Enclosing the natural occupation numbers of 2-borylphenol

2-Borylphenol, C₆H₇BO, is the planar ring C(OH)–C(BH₂)–CH–CH–CH–CH, numbered 1 to 6 in that order, with O7 on C1 and B8 on C2. The ring atoms lie on a circle in the yz plane, with z pointing from its centre to C1 and numbers increasing from +z towards +y, and outside bonds are radial (120° angles within substituents, O–H turned towards the next ring atom). It has C1–C2 = 1.44, C2–C3 = 1.42, C3–C4 = 1.39, C4–C5 = 1.40, C5–C6 = 1.39, C6–C1 = 1.40, C1–O7 = 1.33, C2–B8 = 1.53, O–H = 0.97, B–H = 1.19 and C–H = 1.09 Å. Ĥ is the Coulomb Hamiltonian of 8 π electrons (48 more are frozen) in 8 orbitals: π₁² π₂² π₃² π₄² of Hartree–Fock (RHF) in cc-pVDZ, and the 4 virtual π combinations closest to the STO-3G space. Its rounded integrals define a finite-basis problem, not the continuum one. Energies are in mEh, with totals counted from E(RHF) = −330.844 Eh. The Fock levels are π₁ −596 (66% on O7), π₂ −481 (22% on C4), π₃ −350 (29% on C2), π₄ −313 (32% on C4), π₅ 148 (46% on B8), π₆ 247 (28% on C1), π₇ 308 (39% on B8) and π₈ 474 (21% on C2). Percentages are uncertified weights of orbitals on atoms and, below, of vectors in excitations i → a of the RHF determinant (only the largest are listed).

ψ is the lowest of 1764 ¹A′ states (in Cs), and n₁ ≥ … ≥ n₈ are the eigenvalues of its spin-summed one-electron density matrix. Given sharp floors L under its energy and β under the next level, bound them from the energies E and occupations of trial states φ: configuration interaction with at most a given number of unpaired electrons, the seniority. Bounds are rounded outwards. Widths are taken from the printed bounds; other table entries, intermediate steps and diagnostics use unrounded values.

As an exception, sums of occupations come from their rounded bounds. The margin (±) from Weyl's inequality is rounded up.

The second ¹A′ level (57% π₄ → π₅), rounded down, is β = 155. A verified Cholesky factorization of Ĥ − β plus a rank-one term proves that only ψ lies below it (this step needs the whole matrix, and is not timed below). A converged Temple bound gives L ≈ −62.76343. By Eckart, the angle between φ and ψ has sin²θ ≤ (E − L)/(β − L). Half of any orbital's occupation is a probability, sin²α, and no measurement separates two states by more than their angle, so α moves by at most θ. By min–max this holds for each n_k.

Seniority 4 lies 0.57728 above L, so θ ≤ arcsin √(0.57728/217.763) ≈ 0.05152. Its n₅ = 0.0712 has α = 0.1898, so ψ's lies between 2 sin²(0.1898 − θ) and 2 sin²(0.1898 + θ), in [0.038, 0.115]. Its n₄ = 1.9298 has α = 1.3823, so ψ's lies between 2 sin²(1.3823 − θ) and 2 sin²(1.3823 + θ), in [1.886, 1.963]. Weyl's inequality with the trace distance gives only n₅ = 0.0712 ± 0.103, which does not even prove it positive. The last column divides by the uncertified true n₅ = 0.0733.
φ | dimension | ms to find φ | E − L | θ ≤ | true θ (uncertified) | n₄ of φ | of ψ | n₅ of φ | of ψ | width/n₅
RHF | 1 | <0.1 | 62.8 | 0.567 | 0.30 | 2 | [1.423, 2] | 0 | [0, 0.577] | 7.9
seniority 0 | 70 | 1 | 44.4 | 0.469 | 0.25 | 1.9810 | [1.424, 2] | 0.0197 | [0, 0.579] | 7.9
seniority 2 | 630 | 48 | 34.2 | 0.408 | 0.21 | 1.9691 | [1.484, 2] | 0.0311 | [0, 0.516] | 7.0
seniority 4 | 1470 | 540 | 0.577 | 0.0516 | 0.020 | 1.9298 | [1.886, 1.963] | 0.0712 | [0.038, 0.115] | 1.1
seniority 6 | 1750 | 1000 | 0.0149 | 0.00828 | 0.0027 | 1.9279 | [1.921, 1.934] | 0.0733 | [0.067, 0.080] | 0.18

With seniority 6's θ ≤ 0.00828:
occupation | φ's natural orbital | in φ | α | in ψ
n₁ | 81% π₁ | 1.9982 | 1.5411 | [1.9971, 1.9991]
n₂ | 80% π₂ | 1.9678 | 1.4435 | [1.9634, 1.9718]
n₃ | 51% π₃ | 1.9328 | 1.3865 | [1.926, 1.939]
n₄ | 49% π₃ | 1.9279 | 1.3798 | [1.921, 1.934]
n₅ | 42% π₅ | 0.0733 | 0.1926 | [0.067, 0.080]
n₆ | 60% π₆ | 0.0676 | 0.1850 | [0.061, 0.074]
n₇ | 85% π₈ | 0.0295 | 0.1218 | [0.0256, 0.0337]
n₈ | 54% π₇ | 0.0029 | 0.0378 | [0.0017, 0.0043]

The weak occupations, from n₅ on, add up to [0.155, 0.192], while 8 less the others gives [0.156, 0.193]. Between 0.02 and 1.98, a common rule for choosing active orbitals, lie n₂ to n₇, and provably no others. Lowering L by 0.1 would widen n₅ to [0.057, 0.092], by 1 to [0.030, 0.133] and by 10 to [0, 0.309].